Rydberg blockade on a 9-site patch of the square lattice, at detuning Δ = −1

9 atoms sit on a square grid of spacing 1 (dots are empty):
  .  .  1  2  .
  3  4  5  6  .
  .  .  7  8  9
A radius of 1.2 blockades 10 pairs: 1–2, 1–5, 2–6, 3–4, 4–5, 5–6, 5–7, 6–8, 7–8, 8–9. No such pair may be doubly excited. In units of half the Rabi frequency, H = −Σ σˣᵢ − Δk on the allowed configurations, where k counts excited atoms and Δ = −1. Bound the lowest energy E₀.

Bounds, including those on Hψ/ψ, ⟨k⟩ and the cliques' levels, are rounded outwards (lower ones down, upper ones up). Widths come from the printed bounds.

Keeping the blockade only inside the cliques {1}, {2,6}, {3,4}, {5,7}, {8,9} enlarges the space, which can only lower the energy. Each clique is then a superatom whose drive grows as √size, with lowest level −(−1 + √(1 + 4×2))/2 = −1 and −(−1 + √(1 + 4×1))/2 > −0.619, so E₀ ≥ −4×1 − 0.619 = −4.619.

Off-diagonal elements are ≤ 0, so E₀ ≥ min Hψ/ψ for any ψ > 0 (Barta). The N(k) configurations with k excitations leave at most F(k) atoms free to be excited. Take ψ = 0.52ᵏ. Then Hψ/ψ (last column) is lowest for an excited set that leaves the most free:
k | N | such a set | its free atoms | F | −k/0.52 + k − 0.52F ≥
0 | 1 | {} | {1…9} | 9 | −4.68
1 | 9 | {3} | {1,2,5…9} | 7 | −4.57
2 | 26 | {3,9} | {1,2,5,6,7} | 5 | −4.45
3 | 30 | {1,6,7} | {3,4,9} | 3 | −4.33
4 | 13 | {1,6,7,9} | {3,4} | 2 | −4.74
5 | 2 | {1,3,6,7,9} | {} | 0 | −4.62
So this ψ gives E₀ ≥ −4.74. From above, ψ = 0.45ᵏ weights the rows by N×0.2025ᵏ ≈ 1, 1.82, 1.07, 0.249, 0.0219, 0.000681. The unrounded weights give ⟨k⟩ ≥ 1.152, so E₀ ≤ −(−1 + 2/0.45)⟨k⟩ ≤ −3.96.

Now let ψ be any function of k. Barta gives E₀ ≥ −4.52 if every ratio r(k) = ψ(k+1)/ψ(k) has F(k)r(k) ≤ 4.52 + k − k/r(k−1). Rounding each down:
  r(0) = 4.52/9 → 0.502
  r(1) = (4.52 + 1 − 1/0.502)/7 → 0.503
  r(2) = (4.52 + 2 − 2/0.503)/5 → 0.508
  r(3) = (4.52 + 3 − 3/0.508)/3 → 0.538
  r(4) = (4.52 + 4 − 4/0.538)/2 → 0.542
and finally 4.52 + 5 − 5/0.542 ≈ 0.29 ≥ 0. This is a tridiagonal eigenproblem with squared off-diagonals (k+1)F(k) = 9, 14, 15, 12, 10. Rayleigh's upper bound replaces F(k) by its mean (k+1)N(k+1)/N(k), giving 9, 2²×26/9 ≈ 11.6, 3²×30/26 ≈ 10.4, 4²×13/30 ≈ 6.93, 5²×2/13 ≈ 3.85.

Or each excited atom brings its own factor:
atoms | neighbours | factor | true occupation ≈
3 | 3: {4} | 0.5 | 0.18
9 | 9: {8} | 0.53 | 0.22
1 | 1: {2,5} | 0.53 | 0.16
2 | 2: {1,6} | 0.46 | 0.12
4 | 4: {3,5} | 0.5 | 0.14
7 | 7: {5,8} | 0.53 | 0.18
6 | 6: {2,5,8} | 0.53 | 0.13
8 | 8: {6,7,9} | 0.46 | 0.07
5 | 5: {1,4,6,7} | 0.46 | 0.06
Of the 81 configurations, none is worse than the first of these three:
  {1,6,7,9} excited, {3,4} free: 4 − 4/0.53 − 2×0.5 ≥ −4.548
  {1,4,6,7,9} excited, none free: 5 − 4/0.53 − 1/0.5 ≥ −4.548
  {1,3,6,7,9} excited, none free: 5 − 4/0.53 − 1/0.5 ≥ −4.548
So E₀ ≥ −4.548, against −4.74 with one factor.

Barta's and Rayleigh's bounds, each optimized separately, with parameters counted after symmetry and widths relative to the 4.0239 that driving provably gains:
  ψ(k), from the two tridiagonal eigenvalues (5 parameters): [−4.5149, −3.9756], 13%
  a factor per excited atom (9 parameters): [−4.5120, −4.0166], 12%
  × a function of k (13 parameters): [−4.2412, −4.0185], 5.5%
  × a factor per free atom (20 parameters): [−4.0513, −4.0237], 0.69%
  × pair factors at distance 2 in the blockade graph (28 parameters): [−4.0398, −4.0238], 0.40%
  eigenvector (all 81 configurations): [−4.0240, −4.0239]

Elsewhere ψ(k) gives [−2.03, −1.92] at Δ = −4, [−6.48, −5.51] at Δ = 0, [−13.28, −11.79] at Δ = 2 and [−100.50, −100.19] at Δ = 20. For large Δ the ends approach −5Δ − 10/Δ and −5Δ − 3.85/Δ.